Ground-state bootstrap of a star of quartic oscillators

On the whole of ℝ⁴, with ħ = 1, H = ½(p_x² + p_y² + p_z² + p_w²) + V and
  V = 0.5(x² + y² + z² + w²) + 0.25(x⁴ + y⁴ + z⁴ + w⁴) + 2[(x² − w²)² + (x² − z²)²] + 0.25(x − y)⁴.
Bound the ground energy E₀ on both sides.

Bounds, including derived ones, are rounded outwards (lower ones down, upper ones up). Widths, growth factors and percentages come from the printed numbers, and keep two significant digits.

Expanded, V = 4.5x⁴ − x³y + 1.5x²y² − 4x²z² − 4x²w² − xy³ + 0.5y⁴ + 2.25z⁴ + 2.25w⁴ + 0.5x² + 0.5y² + 0.5z² + 0.5w². The ground state is invariant under w → −w, z → −z, (x, y) → (−x, −y) and (z, w) → (w, z). The partial derivatives of V are
  V_x = 18x³ − 3x²y + 3xy² − 8xz² − 8xw² − y³ + x
  V_y = −x³ + 3x²y − 3xy² + 2y³ + y
  V_z = −8x²z + 9z³ + z
  V_w = −8x²w + 9w³ + w
Stationarity, ⟨[H, O]⟩ = 0, gives
  O = xp_x: ⟨p_x²⟩ = 18⟨x⁴⟩ − 3⟨x³y⟩ + 3⟨x²y²⟩ − 8⟨x²z²⟩ − 8⟨x²w²⟩ − ⟨xy³⟩ + ⟨x²⟩
  O = yp_y: ⟨p_y²⟩ = −⟨x³y⟩ + 3⟨x²y²⟩ − 3⟨xy³⟩ + 2⟨y⁴⟩ + ⟨y²⟩
  O = zp_z: ⟨p_z²⟩ = −8⟨x²z²⟩ + 9⟨z⁴⟩ + ⟨z²⟩
  O = xp_y − yp_x: −⟨x⁴⟩ − 15⟨x³y⟩ − ⟨xy³⟩ + 8⟨xyz²⟩ + 8⟨xyw²⟩ + ⟨y⁴⟩ = 0
So E₀ = ⟨ε⟩, with ε = 13.5x⁴ − 3x³y + 4.5x²y² − 12x²z² − 12x²w² − 3xy³ + 1.5y⁴ + 6.75z⁴ + 6.75w⁴ + x² + y² + z² + w².

Every state has ⟨O†O⟩ ≥ 0, and the ground state also has ⟨O†[H, O]⟩ ≥ 0, as O cannot lower its energy. For O = ∂_x + W, with a polynomial W, these are ⟨P⟩ ≥ 0 and ⟨N⟩ ≥ 0, where
  P = xV_x + W² − W_x, N = ½V_xx − 2WV_x + 0.5|∇W|², and likewise in the other variables.

From below:
  O = ∂_x + 1.4x − 0.2y: P₁ = 18x⁴ − 3x³y + 3x²y² − 8x²z² − 8x²w² − xy³ + 2.96x² − 0.56xy + 0.04y² − 1.4
  O = ∂_y − 0.2x + 1.5y: P₂ = −x³y + 3x²y² − 3xy³ + 2y⁴ + 0.04x² − 0.6xy + 3.25y² − 1.5
  O = ∂_z + 1.3z: P₃ = −8x²z² + 9z⁴ + 2.69z² − 1.3
  O = ∂_w + 1.3w: P₄ = −8x²w² + 9w⁴ + 2.69w² − 1.3
  ε − 0.5P₁ − 0.5P₂ − 0.5P₃ − 0.5P₄ = 4.5x⁴ − x³y + 1.5x²y² − 4x²z² − 4x²w² − xy³ + 0.5y⁴ + 2.25z⁴ + 2.25w⁴ − 0.5x² + 0.58xy − 0.645y² − 0.345z² − 0.345w² + 2.75
This equals 2.3 + vᵀGv, where the positive pivots of G's Gaussian elimination show that it is a sum of squares:
  v = (w², z², y², xy, x², 1), G = [2.25, 0, 0, 0, −2, −0.1725; 0, 2.25, 0, 0, −2, −0.1725; 0, 0, 0.5, −0.5, 0.4, −0.3225; 0, 0, −0.5, 0.7, −0.5, 0.29; −2, −2, 0.4, −0.5, 4.5, −0.25; −0.1725, −0.1725, −0.3225, 0.29, −0.25, 0.45], pivots ≈ 2.3, 2.3, 0.50, 0.20, 0.57, 0.038
Hence E₀ ≥ 2.3.

From above:
  O = ∂_x + 6.5x + 0.2y: N₅ = −234x⁴ + 31.8x³y − 37.8x²y² + 104x²z² + 104x²w² + 11.8xy³ + 3.2xyz² + 3.2xyw² + 0.4y⁴ + 14x² − 3.4xy + 1.5y² − 4z² − 4w² + 21.645
  O = ∂_y + 0.2x + 2.1y: N₆ = 0.4x⁴ + 3x³y − 11.4x²y² + 11.8xy³ − 8.4y⁴ + 1.5x² − 3.4xy − 1.2y² + 2.725
  O = ∂_z + 4.7z: N₇ = 75.2x²z² − 84.6z⁴ − 4x² + 4.1z² + 11.545
  O = ∂_w + 4.7w: N₈ = 75.2x²w² − 84.6w⁴ − 4x² + 4.1w² + 11.545
  −ε − 0.094N₅ − 0.21N₆ − 0.13N₇ − 0.13N₈ = 8.412x⁴ − 0.6192x³y + 1.4472x²y² − 7.552x²z² − 7.552x²w² − 0.5872xy³ − 0.3008xyz² − 0.3008xyw² + 0.2264y⁴ + 4.248z⁴ + 4.248w⁴ − 1.591x² + 1.0336xy − 0.889y² − 1.157z² − 1.157w² − 5.60858
This equals −8 + vᵀGv:
  v = (w², z², y², xy, x², 1), G = [4.248, 0, 0, −0.1504, −3.776, −0.5785; 0, 4.248, 0, −0.1504, −3.776, −0.5785; 0, 0, 0.2264, −0.2936, 0.5, −0.4445; −0.1504, −0.1504, −0.2936, 0.4472, −0.3096, 0.5168; −3.776, −3.776, 0.5, −0.3096, 8.412, −0.7955; −0.5785, −0.5785, −0.4445, 0.5168, −0.7955, 2.39142], pivots ≈ 4.2, 4.2, 0.23, 0.056, 0.50, 0.17
Hence E₀ ≤ 8.

Give weight 1 to x, y, z and w and weight 2 to each momentum. Both conditions, for all O up to a total weight, and stationarity, for products of two such O, form a semidefinite program in the moments. Its least and greatest ⟨H⟩ bound E₀, and its duals are checked exactly. The width between the bounds is relative to the zero-point energy, E₀ − min V ≈ 3.58.

constraints | free moments | lower | upper | width | seconds
⟨V⟩ with position moments only | 14 | 0 | none | — | 0.05
weight 2, without ⟨O†[H, O]⟩ ≥ 0 | 13 | 2.40 | none | — | 0.09
weight 2 (19 operators) | 13 | 2.40 | 7.65 | 1.5 | 0.1
weight 3 (55 operators) | 38 | 3.563 | 3.77 | 0.058 | 0.5
weight 4 (140 operators) | 88 | 3.57941 | 3.5845 | 0.0014 | 3
weight 5 (316 operators) | 197 | 3.5797926 | 3.579830 | 1.0×10⁻⁵ | 38

Trial states give E₀ ≤ 3.620 (Hartree product) and E₀ ≤ 3.5797985 (20 oscillator states a variable). The bootstrap's upper bound passes the first at weight 4.

With constraints left out at weight 4, each bound's distance from the opposite end of the best interval, [3.5797926, 3.5797985], grows by the factor in brackets:

restriction | lower | upper
no product of two momenta | 3.5780 (×4.6) | 3.5858 (×1.3)
no O above weight 2 mixes variables | 3.40 (×460) | 4.08 (×110)
⟨O†O⟩ only to weight 3 | 3.566 (×36) | 3.647 (×14)
no O of weight 4 acts on y | 3.5782 (×4.1) | 3.611 (×6.6)
no O of weight 4 acts on z or w | 3.566 (×36) | 3.71 (×28)

The same constraints bound other means. The further columns are uncertified.

mean of | certified at weight 4 | a loose optimum at weight 2, without ⟨O†[H, O]⟩ ≥ 0 | Hartree product state
x² | [0.1964, 0.1984] | 0.3735 | 0.19
y² | [0.29614, 0.29647] | 0.34 | 0.28
z² | [0.2303, 0.2318] | 0.40 | 0.23
xy | [0.03105, 0.03170] | 0.057 | 0 within 10⁻⁴
z²w² | [0.0535, 0.0548] | 0.16 | 0.052
y²w² | [0.06818, 0.06883] | 0.14 | 0.064
x⁴ | [0.10360, 0.10436] | 0.1395 | 0.095
p_x² | [1.3511, 1.3562] | 0.69 | 1.37

The loose optimum has ⟨x⁴⟩/⟨x²⟩² = 1.00, as if |x| took a single value, while the true ratio is in [2.631, 2.706]. O = 0.32x + y − 0.04x³ − 0.03x²y + 0.01xy² has zero mean, ⟨O[H, O]⟩ ≤ 0.5397 and ⟨O²⟩ ≥ 0.3295, so E₁ − E₀ ≤ 1.638 (diagonalization gives 1.631). A Gaussian with variances 0.18, 0.28, 0.22 and 0.22 gives E₀ ≤ 3.695, above the best upper bound by 3.2% of the zero-point energy.